Quantum Max Cut on a 3-regular triangle-free graph with 12 vertices and 18 edges, with weights

On 12 qubits, hᵢⱼ = (1 − SWAPᵢⱼ)/2 projects on a singlet. Bound the top eigenvalue λ of Σ w hᵢⱼ over the 18 edges:
w = 3 on 1–4, 2–3
w = 2 on 2–6, 4–5, 5–6, 5–11, 6–7, 7–8, 9–12, 10–11
w = 1 on 1–2, 1–8, 3–4, 3–10, 7–12, 8–9, 9–10, 11–12

Bounds are rounded outwards (lower ones down, upper ones up). Percentages come from the printed bounds, and the share of λ that the matching achieves is rounded down.

Any state's score bounds λ from below. A maximum cut, {1,3,5,6,8,10,12} | {2,4,7,9,11}, misses 1–8, 3–10, 5–6, and scores 26/2 as a product state. Singlets on the matching 1–4, 2–3, 5–6, 7–8, 9–12, 10–11 leave 1/4 on the other edges, and score 14 + 16/4 = 18.

From above, a star of d edges has Σh ≤ (d+1)/2, so the positive parts of 2⟨h⟩ − 1 form a fractional matching. Its dual, yᵢ + yⱼ ≥ w with y = 3 on {3}, 2 on {4,6,8,11} and 1 on {1,9,12} (0 elsewhere), gives λ ≤ (30 + 14)/2 = 22.

Squares of Hermitian operators are nonnegative, and expand by h² = h and {hᵢⱼ, hᵢₖ} = (hᵢⱼ + hᵢₖ − hⱼₖ)/2. Images are under (1 3)(2 4)(5 6)(7 11)(8 10).
  (6 − h₁,₂ − 4h₁,₄ − 3h₁,₈)² = 36 − 7.5h₁,₂ − 24h₁,₄ − 19.5h₁,₈ − 2h₂,₄ − 1.5h₂,₈ − 6h₄,₈, weight 6, 2 images
  (5 − h₁,₂ − 4h₂,₃ − 2h₂,₆)² = 25 − 6h₁,₂ − 18h₂,₃ − 11h₂,₆ − 2h₁,₃ − h₁,₆ − 4h₃,₆, weight 17, 2 images
  (5 − 2(h₂,₆ + h₆,₇) − 3h₅,₆)² = 25 − 11(h₂,₆ + h₆,₇) − 15h₅,₆ − 3(h₂,₅ + h₅,₇) − 2h₂,₇, weight 10, 2 images
  (4 − 2h₁,₈ − 3h₇,₈ − h₈,₉)² = 16 − 8h₁,₈ − 10.5h₇,₈ − 4.5h₈,₉ − 3h₁,₇ − h₁,₉ − 1.5h₇,₉, weight 4, 2 images
  (7 − 2(h₈,₉ + h₉,₁₀) − 6h₉,₁₂)² = 49 − 16(h₈,₉ + h₉,₁₀) − 36h₉,₁₂ − 2h₈,₁₀ − 6(h₈,₁₂ + h₁₀,₁₂), weight 8
  (9 − 4h₅,₁₁ − 6h₁₀,₁₁ − 3h₁₁,₁₂)² = 81 − 38h₅,₁₁ − 51h₁₀,₁₁ − 30h₁₁,₁₂ − 12h₅,₁₀ − 6h₅,₁₂ − 9h₁₀,₁₂, weight 5, 2 images
The weighted sum is ≥ 0, with constant 2×6×36 + 2×17×25 + 2×10×25 + 2×4×16 + 8×49 + 2×5×81 = 3112. Dropping non-edges, each coefficient of −h should reach 150w:
  1–2, 3–4: 6×7.5 + 17×6 = 147, short by 3 each
  1–4, 2–3: 6×24 + 17×18 = 450
  1–8, 3–10: 6×19.5 + 4×8 = 149, short by 1 each
  2–6, 4–5: 17×11 + 10×11 = 297, short by 3 each
  5–6: 2×10×15 = 300
  5–11, 6–7: 10×11 + 5×38 = 300
  7–8, 10–11: 4×10.5 + 5×51 = 297, short by 3 each
  7–12, 11–12: 5×30 = 150
  8–9, 9–10: 4×4.5 + 8×16 = 146, short by 4 each
  9–12: 8×36 = 288, short by 12
Since h ≤ 1, λ ≤ (3112 + 40)/150 < 21.0134.

Diagonalization certifies 19.4576 ≤ λ ≤ 19.4577. Measured from the lower end, the stars are 13% off and these squares 8.0%. At level k of a hierarchy, a semidefinite program finds the best sum of squares of degree-k polynomials in Paulis or swaps:
  Pauli level 1 (36 moments): λ ≤ 26.3045, 35% off
  swap level 1 (796 moments, 0.3 s): λ ≤ 19.7316, 1.4% off
  Pauli level 2 (796 moments, 0.9 s): λ ≤ 19.5237, 0.34% off

Uncertified ⟨h⟩ at swap level 1 (in brackets, the top eigenstate), for one edge of each symmetry class: 0.37 (0.33) on 1–2, 0.89 (0.93) on 1–4, 0.47 (0.41) on 1–8, 0.49 (0.44) on 2–6, 0.76 (0.80) on 5–6, 0.57 (0.51) on 5–11, 0.82 (0.87) on 7–8, 0.46 (0.43) on 7–12, 0.48 (0.43) on 8–9, 0.88 (0.92) on 9–12. The relaxation puts 17.504 on the 55 pairs within {1…11}, where a total spin ≥ 1/2 allows (11 − 1)(11 + 3)/8 = 17.5. That constraint alone gains almost nothing.

Total spin 6 scores 0. For each lower total spin S, the top eigenvalue, and its bound from swap level 1 with ⟨hS²⟩ = S(S+1)⟨h⟩ imposed:
  S = 5, irrep [11,1], dimension 12 − 1 = 11: 5.078; bound 5.218
  S = 4, irrep [10,2], dimension 66 − 12 = 54: 9.434; bound 10.131
  S = 3, irrep [9,3], dimension 220 − 66 = 154: 13.083; bound 14.222
  S = 2, irrep [8,4], dimension 495 − 220 = 275: 16.183; bound 17.213
  S = 1, irrep [7,5], dimension 792 − 495 = 297: 18.460; bound 19.048
  S = 0, irrep [6,6], dimension 924 − 792 = 132: 19.458; bound 19.710
Only S = 0 has a bound reaching λ.

By the printed squares alone, the matching achieves 18/21.0134 ≥ 85.6% of λ.